Intermediate Hamiltonians for a Green–Sellin–Zachor potential

In the continuum in three dimensions, H = −½∇² + V(r) in atomic units, with V(r) = −(1 + 30/(1 + 0.5(e^(2r) − 1)))/r. Bound the lowest level E with ℓ = 2 and with ℓ = 3, by splitting off a solvable Coulomb Hamiltonian H₀ and projecting the rest on N functions. Errors, in brackets, are relative to the binding energy.

Bounds are rounded outwards (lower ones down, upper ones up), and the Sturmians' κ and Z in the safe direction. Errors come from the printed numbers.

Write H = H₀ + W with W > 0. By Cauchy–Schwarz, W ≥ Σ|i⟩(B⁻¹)ᵢⱼ⟨j| for any N functions, where Bᵢⱼ = ⟨i|1/W|j⟩. Bazley takes H₀'s lowest eigenstates, so the levels are bounded below by those of an N×N matrix, but capped at the first level of H₀ that is left out. Ritz's upper bound uses ⟨i|W|j⟩ in place of B⁻¹. Integrals and eigenvalues are enclosed in interval arithmetic, and errors are measured from the middle of a validated node count's interval. The tables give that matrix's lowest eigenvalue, the cap, and the resulting bounds.

For ℓ = 2, −24.6339973 < E < −24.6339971, and the next level is between −4.582 and −4.581. The base potential −31/r leaves W = 30(1 − 2/(1 + e^(2r)))/r. H₀'s levels begin −961/18, −961/32 and −19.22, and its first two reduced radial functions are r³e^(−31r/3) and (1 − 31r/12)r³e^(−31r/4). In the first, ⟨1/W⟩ ≈ 0.03477026, whose inverse 28.76021 replaces ⟨W⟩ ≈ 28.7875. For N = 2, with normalized functions, B ≈ [[0.034770262, −0.0010357053], [−0.0010357053, 0.038893071]] and B⁻¹ ≈ [[28.78304, 0.7664796], [0.7664796, 25.73193]].
N | matrix's lowest | cap | lower | Ritz | lower, next level
1 | −24.62868 | −961/32 | −30.1 (22%) | −24.601 (0.13%) | −30.1 (557%)
2 | −24.634739 | −19.22 | −24.63474 (0.0030%) | −24.6320 (0.0081%) | −19.3 (321%)
3 | −24.634485 | −961/72 | −24.63449 (0.0020%) | −24.63333 (0.0027%) | −13.35 (191%)
4 | −24.634365 | −961/98 | −24.63437 (0.0015%) | −24.63361 (0.0016%) | −9.81 (114%)
6 | −24.6342702 | −961/162 | −24.63428 (0.0011%) | −24.63377 (0.00092%) | −5.94 (30%)
The cap sets the lower bound on E at N = 1.

Bound Coulomb states are not complete, but the Sturmians Sₙ, which are r³ e^(−κr) times Laguerre polynomials orthonormal in the weight 1/r, are. With a base −Z/r, they make H₀ + ½κ² diagonal, with entries κ(n + 3) − Z for n = 0, 1, …. Projecting W on Sₙ/r then proves E ≥ −½κ² if that diagonal plus B⁻¹ is positive, and no omitted entry is negative. Any Z ≥ 31 keeps W positive, and Z is taken about as large as the omitted entries allow. The Ritz column uses its own κ, at which −½κ² is its result. For N = 1, κ = 7.75 and Z = 31 give the entries −7.75 and 0, and B⁻¹ ≈ 9.29629 lifts the first to 1.5. For N = 2, κ = 7.035 and Z = 35.1 give the entries −13.995, −6.96 and 0.075. Then B ≈ [[0.06768697, 0.01724041], [0.01724041, 0.06468504]], and the sum [[1.85489, −4.22445], [−4.22445, 9.62546]] has determinant 0.0082.
N | κ | Z | lower | Sturmian Ritz | time
1 | 7.75 | 31 | −30.1 (22%) | −15.7 (36%) | 0.1 s
2 | 7.035 | 35.1 | −24.75 (0.47%) | −23.3 (5.4%) | 0.3 s
3 | 7.0204 | 42 | −24.6431 (0.037%) | −24.45 (0.75%) | 0.5 s
4 | 7.019207 | 49 | −24.63464 (0.0026%) | −24.612 (0.089%) | 0.7 s
6 | 7.01911673 | 63 | −24.6339999 (0.000011%) | −24.63380 (0.00080%) | 1.2 s
From below, six Sturmians beat the best result with six bound states.

For ℓ = 3, −3.503081 < E < −3.503080, and the next level is between −0.03127 and −0.03126. With the base −31/r, H₀'s levels begin −961/32, −19.22 and −961/72, and its first two reduced radial functions are r⁴e^(−31r/4) and (1 − 31r/20)r⁴e^(−31r/5). In the first, ⟨1/W⟩ ≈ 0.03735323, whose inverse 26.7714 replaces ⟨W⟩ ≈ 26.8938. For N = 2, with normalized functions, B ≈ [[0.03735323, −0.002513206], [−0.002513206, 0.04514445]] and B⁻¹ ≈ [[26.87210, 1.495978], [1.495978, 22.23440]].
N | matrix's lowest | cap | lower | Ritz | lower, next level
1 | −3.260 | −19.22 | −19.3 (451%) | −3.13 (11%) | −19.3 (61600%)
2 | −3.502554 | −961/72 | −13.35 (281%) | −3.5017 (0.039%) | −13.4 (42800%)
3 | −3.5029970 | −961/98 | −9.81 (180%) | −3.50221 (0.025%) | −9.81 (31300%)
4 | −3.5031148 | −961/128 | −7.51 (114%) | −3.50264 (0.013%) | −7.51 (23900%)
6 | −3.5031401 | −4.805 | −4.81 (37%) | −3.50282 (0.0074%) | −4.81 (15300%)
The cap sets the lower bound on E at N = 1, 2, 3, 4 and 6.

With Sturmians, the entries are κ(n + 4) − Z. For N = 1, κ = 6.2 and Z = 31 give the entries −6.2 and 0, and B⁻¹ ≈ 15.1614 lifts the first to 9.0. For N = 2, κ = 5.17 and Z = 31 give the entries −10.32, −5.15 and 0.02. Then B ≈ [[0.05740105, 0.01479905], [0.01479905, 0.05898920]], and the sum [[8.30603, −4.67285], [−4.67285, 12.9746]] has determinant 86.
N | κ | Z | lower | Sturmian Ritz | time
1 | 6.2 | 31 | −19.3 (451%) | none found | 60 ms
2 | 5.17 | 31 | −13.37 (282%) | none found | 0.2 s
3 | 4.43 | 31 | −9.82 (180%) | none found | 0.3 s
4 | 3.88 | 31 | −7.53 (115%) | none found | 0.4 s
6 | 3.1 | 31 | −4.81 (37%) | none found | 0.6 s
From below, these Sturmians don't beat the best result with six bound states.